Dicke model of 5 + 1 qubits with a direct dipole coupling

Qubits with Pauli matrices X, Y, Z form groups of N = 5 and 1, and Σₛ sums over group s. They couple to an untruncated mode through q = a + a† and yₛ = ΣₛXᵢ/√Nₛ. In units of a's quantum,
H = a†a + 0.125Σ₁Zᵢ + 0.5Σ₂Zᵢ + 0.25qy₁ + 0.2qy₂ − 0.1y₁y₂.
Enclose the ground energy E over all spin sectors, and ⟨q²⟩.

Bounds are rounded outwards (lower ones down, upper ones up), and product states' energies are rounded up. Gaps come from the printed numbers.

With |A|² = A†A, a†a = |a − a†|²/4 + q²/4 − 1/2, so the commuting coordinates x = (q, y₁, y₂) have the potential xᵀKx/4, with K = [1, 0.5, 0.4; 0.5, 0, −0.2; 0.4, −0.2, 0]. The qubits' splittings are Δ = 0.25, 1. If each group were an oscillator (Holstein–Primakoff), the squared frequencies would be the eigenvalues of diag(1, 0.25, 1)(K + diag(0, 0.25, 1)), so z³ − 2.0625z² + 0.8925z + 0.04 = 0 and z ≈ −0.0409, 0.695, 1.41. A negative root means that ⟨X⟩ = 0 is unstable at large N, so there is no estimate. A product state with ⟨X⟩ = 0.772, 0.62, and each mode in its best Gaussian state, gives E ≤ −1.2052. Ritz's method on 372 permutation-symmetric states about ⟨X⟩ = 0 gives E ≤ −1.2794, a gain of C ≈ 0.0742.

From below, subtract |A|²/4 for one operator A on each mode and each qubit, as if the ground state were a Gaussian in x.
For a: A = (a − a†) + 0.968q + 0.513y₁ + 0.237y₂. Its commutator leaves (0.968 − 1)/2 = −0.016.
For a qubit of group 1: A = −icY + 0.637(X − y₁/√5) + (0.178q + 0.273y₁ − 0.123y₂)/√5. Its own X has the weight 0.637 + (0.273 − 0.637)/5 = 0.5642, so c = 0.25/0.5642 ≈ 0.44311 makes the commutator supply 0.125Z. In the sum over the group, Σ(X − y/√N)² = N − y² and its cross terms cancel, so the group costs 5(c² + 0.637²)/4 ≤ 0.7527.
For the single qubit: A = −icY + 0.174q − 0.26y₁ + 1.107y₂, with c = 1/1.107. Adding 1.139²(y₂² − 1)/4 = 0 makes its cost (c² + 1.139²)/4 ≤ 0.5284.
Let W's rows be the linear forms in x that end each A. What is left of K is
K + diag(0, 0.637², 1.139²) − WᵀW = [0.001016, 0.000062, −0.00014; 0.000062, 0.000471, −0.000182; −0.00014, −0.000182, 0.000574].
That is positive semidefinite, with the nonzero pivots 0.0010, 4.7e-4, 4.9e-4, so E ≥ −0.016 − 0.7527 − 0.5284 = −1.2971.

With more digits, and with parts of W left out:
restriction | lower bound | gap/C | time
no x in the mode's A (adiabatic) | −1.708 | 5.8 | 20 ms
W diagonal | −1.941 | 8.9 | 20 ms
no q in the qubits' A | −1.319 | 0.53 | 20 ms
no y in the mode's A | −1.571 | 3.9 | 20 ms
no restriction | −1.2961 | 0.23 | 20 ms

Re-optimized squares give H + 0.05q² ≥ −1.2061 and H − 0.05q² ≥ −1.4279. Subtracting E ≤ −1.2794 and dividing shows 1.466 ≤ ⟨q²⟩ ≤ 2.97 in the ground state, where a's vacuum has 1.

With one thing changed, and C taken afresh in each row:
change | product state's ⟨X⟩ | its energy | oscillator estimate | E | gap/C
mode–qubit couplings × 0.25 | 0, 0 | −1.12500 | −1.13937 | [−1.13899, −1.13886] | 0.0094
× 0.5 | 0, 0 | −1.12500 | −1.16020 | [−1.15816, −1.15766] | 0.015
× 0.75 | 0, 0 | −1.1250 | −1.2328 | [−1.1996, −1.1967] | 0.040
× 1.5 | 0.953, 0.861 | −1.745 | unstable | [−1.808, −1.765] | 2.2
× 2 | 0.985, 0.942 | −2.6678 | unstable | [−2.7111, −2.6767] | 3.9
each N × 4 | 0.772, 0.62 | −4.820 | unstable | [−4.910, −4.862] | 1.1
each N × 20 | 0.772, 0.62 | −24.104 | unstable | [−24.192, −24.143] | 1.3